Choosing moments to bound the energy of an acyclic C₁₁H₁₃ radical in the Hubbard model

The molecule is C₁₁H₁₃, with the SMILES [CH2]C(=C)C=C(C=C)C=CC=C. Its 11 carbons, numbered in that order, have one π orbital each, and the 10 bonds are 1–2–3, 4–5–6–7, 8–9–10–11, 2–4 and 5–8. The Hamiltonian is H = −t Σ hᵢⱼ + U Σ nᵢ↑nᵢ↓, where hᵢⱼ = Σσ (c†ᵢσ cⱼσ + h.c.) hops along a bond. Here t = 1 and U = 1, so energies are in units of t.

E₀ is the lowest energy of this finite lattice model with 11 π electrons. Which of 10 families of constraints raise a lower bound on it most cheaply?

Bounds are rounded outwards (lower ones down, upper ones up). Unless stated otherwise, gaps and percentages come from the printed numbers.

The Hückel levels are ±2.109, ±1.672, ±1.414, ±0.794, ±0.357 and 0, so 11 free electrons leave an open shell, with one in the orbital at 0, at a total of −12.69. With the interaction, the best determinant found gives E₀ ≤ −10.08782, and a Lanczos vector of spin 1/2 over 213,444 determinants gives E₀ ≤ −10.30731. Their difference, 0.21949, serves as the correlation energy.

A ground state chosen with total Sᶻ = ½ makes the matrix ⟨A†B⟩ positive semidefinite for A, B in any list of operators, and has ⟨A†(Σnᵢ − 11)⟩ = ⟨A†(Sᶻ − ½)⟩ = 0, so the least ⟨H⟩ under these conditions is a lower bound. The first list has 1, cᵢσ, nᵢ, nᵢ↑nᵢ↓, cᵢ↑cᵢ↓, the spins Sᵢ and their adjoints. Averaging over particle–hole conjugation and the symmetry (1↔3) leaves 387 unknown moments, and the bound is −12.69199, which up to rounding is no better than dropping the interaction. No state has the optimal moments found. They make atom 2 empty, single and double with probabilities p₀ = 0.000, p₁ = 1.000 and p₂ = 0.000, for which Cauchy–Schwarz limits √(⟨h₁₂⟩² + ⟨h₂₃⟩² + ⟨h₂₄⟩²) to √(8p₁)(√p₀ + √p₂) = 0.00, yet they have √(1.270² + 1.270² + 0.864²) = 1.99.

At atom 2 the equations of motion are
  [c₂↑, H] = −c₁↑ − c₃↑ − c₄↑ + n₂↓c₂↑,
  [n₂↓c₂↑, H] = n₂↓c₂↑ − (n₂↓c₁↑ − S⁻₂c₁↓ + c†₁↓c₂↑c₂↓) − (n₂↓c₃↑ − S⁻₂c₃↓ + c†₃↓c₂↑c₂↓) − (n₂↓c₄↑ − S⁻₂c₄↓ + c†₄↓c₂↑c₂↓).
They suggest some of these 10 candidates, each taken together with adjoints, spin-rotated images and i ↔ j:
- Hubbard operators: nᵢ↓cᵢ↑ on the 11 atoms
- bond hops: c†ᵢσ cⱼσ′ on the 10 bonds
- spin-dressed electrons: Sᶻᵢcⱼ↑ + S⁻ᵢcⱼ↓ on the 10 bonds
- charge-dressed electrons: nᵢcⱼ↑ on the 10 bonds
- pair-dressed holes: c†ⱼ↓cᵢ↑cᵢ↓ on the 10 bonds
- spin-3/2 operators: S⁺ᵢcⱼ↓ on the 10 bonds
- assisted hops: Σσ (nᵢ,−σ − ½)c†ᵢσ cⱼσ on the 10 bonds
- distant spin dressings: Sᶻᵢcₖ↑ + S⁻ᵢcₖ↓ on the 11 pairs i, k two bonds apart
- two-site density matrices: ρ ⪰ 0 on the 10 bonds
- three-site density matrices: ρ ⪰ 0 on the 11 connected triples

Each round tries every candidate left. The table gives the share of the remaining gap that it closes, and in brackets the moments that it adds. Of those that close at least 2% and a third of the round's largest share, the best per added moment is kept. A row ends when its family is kept. We stop after six rounds. Figures for sets whose bounds aren't printed use unrounded values.

candidate | round 1 | round 2 | round 3 | round 4 | round 5 | round 6
Hubbard operators | 92% (137) | 87% (110)
bond hops | 85% (512) | 74% (494) | 6% (494) | 17% (446) | 9% (391) | 14% (342)
spin-dressed electrons | 0% (330) | 56% (303) | 60% (449)
charge-dressed electrons | 62% (311) | 37% (284) | 24% (430) | 19% (655) | 13% (891) | 17% (776)
pair-dressed holes | 55% (293) | 29% (275) | 20% (421) | 22% (665) | 13% (901) | 25% (776)
spin-3/2 operators | 0% (477) | 9% (450) | 7% (596) | 19% (744) | 6% (920) | 5% (862)
assisted hops | 46% (448) | 24% (421) | 0% (421) | 0% (421) | <0.1% (421) | 0.1% (324)
distant spin dressings | 0% (339) | 9% (339) | 53% (465) | 58% (774)
two-site density matrices | 42% (27)
three-site density matrices | 75% (883) | 57% (856) | 31% (827) | 30% (702) | 24% (645)

round | added | moments | largest block | seconds for the kept set | E₀ ≥ | gap/correlation energy
1 | two-site density matrices | 414 | 20 | 0.2 | −11.68240 | 626%
2 | Hubbard operators | 524 | 20 | 0.3 | −10.48471 | 81%
3 | spin-dressed electrons | 973 | 38 | 0.5 | −10.37889 | 33%
4 | distant spin dressings | 1747 | 57 | 2.1 | −10.33761 | 14%
5 | three-site density matrices | 2392 | 57 | 6.0 | −10.33038 | 11%
6 | bond hops | 2734 | 57 | 7.1 | −10.32722 | 9.1%

The spin-dressed electrons work together with the two-site density matrices: they raise the bound by under 0.001 in round 1, but by 0.764 in round 2. Once the Hubbard operators are in, the gain from bond hops falls from 1.015 to 0.011. Leaving one family out of the final set multiplies its gap by 1.00 (two-site density matrices), 3.6 (Hubbard operators), 2.2 (spin-dressed electrons), 2.2 (distant spin dressings), 1.39 (three-site density matrices) and 1.16 (bond hops).

Here are some uncertified moments of the optima found, beside the symmetry-averaged trial state's. Spin correlations are left out where the energy needn't fix them yet.

moment | round 1 | round 2 | round 6 | trial state
⟨n₁↑n₁↓⟩ | 0.071 | 0.100 | 0.138 | 0.141
⟨n₂↑n₂↓⟩ | 0.071 | 0.220 | 0.220 | 0.221
⟨n₄↑n₄↓⟩ | 0.049 | 0.156 | 0.199 | 0.206
⟨n₅↑n₅↓⟩ | 0.049 | 0.197 | 0.215 | 0.220
⟨n₆↑n₆↓⟩ | 0.115 | 0.195 | 0.205 | 0.206
⟨n₇↑n₇↓⟩ | 0.115 | 0.167 | 0.189 | 0.193
⟨n₈↑n₈↓⟩ | 0.068 | 0.182 | 0.205 | 0.209
⟨h₁₂⟩ | 1.164 | 1.225 | 1.236 | 1.242
⟨h₂₄⟩ | 1.104 | 0.920 | 0.874 | 0.860
⟨h₄₅⟩ | 1.176 | 1.296 | 1.397 | 1.415
⟨h₅₆⟩ | 1.036 | 0.873 | 0.837 | 0.829
⟨h₅₈⟩ | 1.088 | 0.980 | 0.929 | 0.915
⟨h₆₇⟩ | 1.676 | 1.714 | 1.749 | 1.757
⟨h₈₉⟩ | 1.354 | 1.447 | 1.528 | 1.543
⟨S₁·S₂⟩ | – | – | −0.197 | −0.198
⟨S₂·S₄⟩ | – | – | −0.092 | −0.085
⟨S₄·S₅⟩ | – | – | −0.241 | −0.239
⟨S₅·S₆⟩ | – | – | −0.083 | −0.078
⟨S₅·S₈⟩ | – | – | −0.107 | −0.096
⟨S₆·S₇⟩ | – | – | −0.377 | −0.378

With the multipliers checked in interval arithmetic, the families kept give −10.32722 ≤ E₀ ≤ −10.30731. For other values of U, here is the bracket with the first list and Hubbard operators, and the share of it that one more family closes.

U | 2 | 4 | 8 | 16
E₀ ≤ | −8.386 | −5.750 | −3.296 | −1.718
E₀ ≥ | −8.868 | −6.622 | −4.204 | −2.332
bond hops | 10% | 13% | 8% | 5%
spin-dressed electrons | 60% | 58% | 60% | 62%
charge-dressed electrons | 18% | 18% | 18% | 15%
pair-dressed holes | 10% | 7% | 5% | 3%
spin-3/2 operators | 1% | 0.4% | 0.3% | 1%
assisted hops | 0% | 0% | 0% | 1%
distant spin dressings | 44% | 31% | 20% | 9%
two-site density matrices | 0.2% | 0.1% | 0.3% | 1%
three-site density matrices | 33% | 38% | 47% | 55%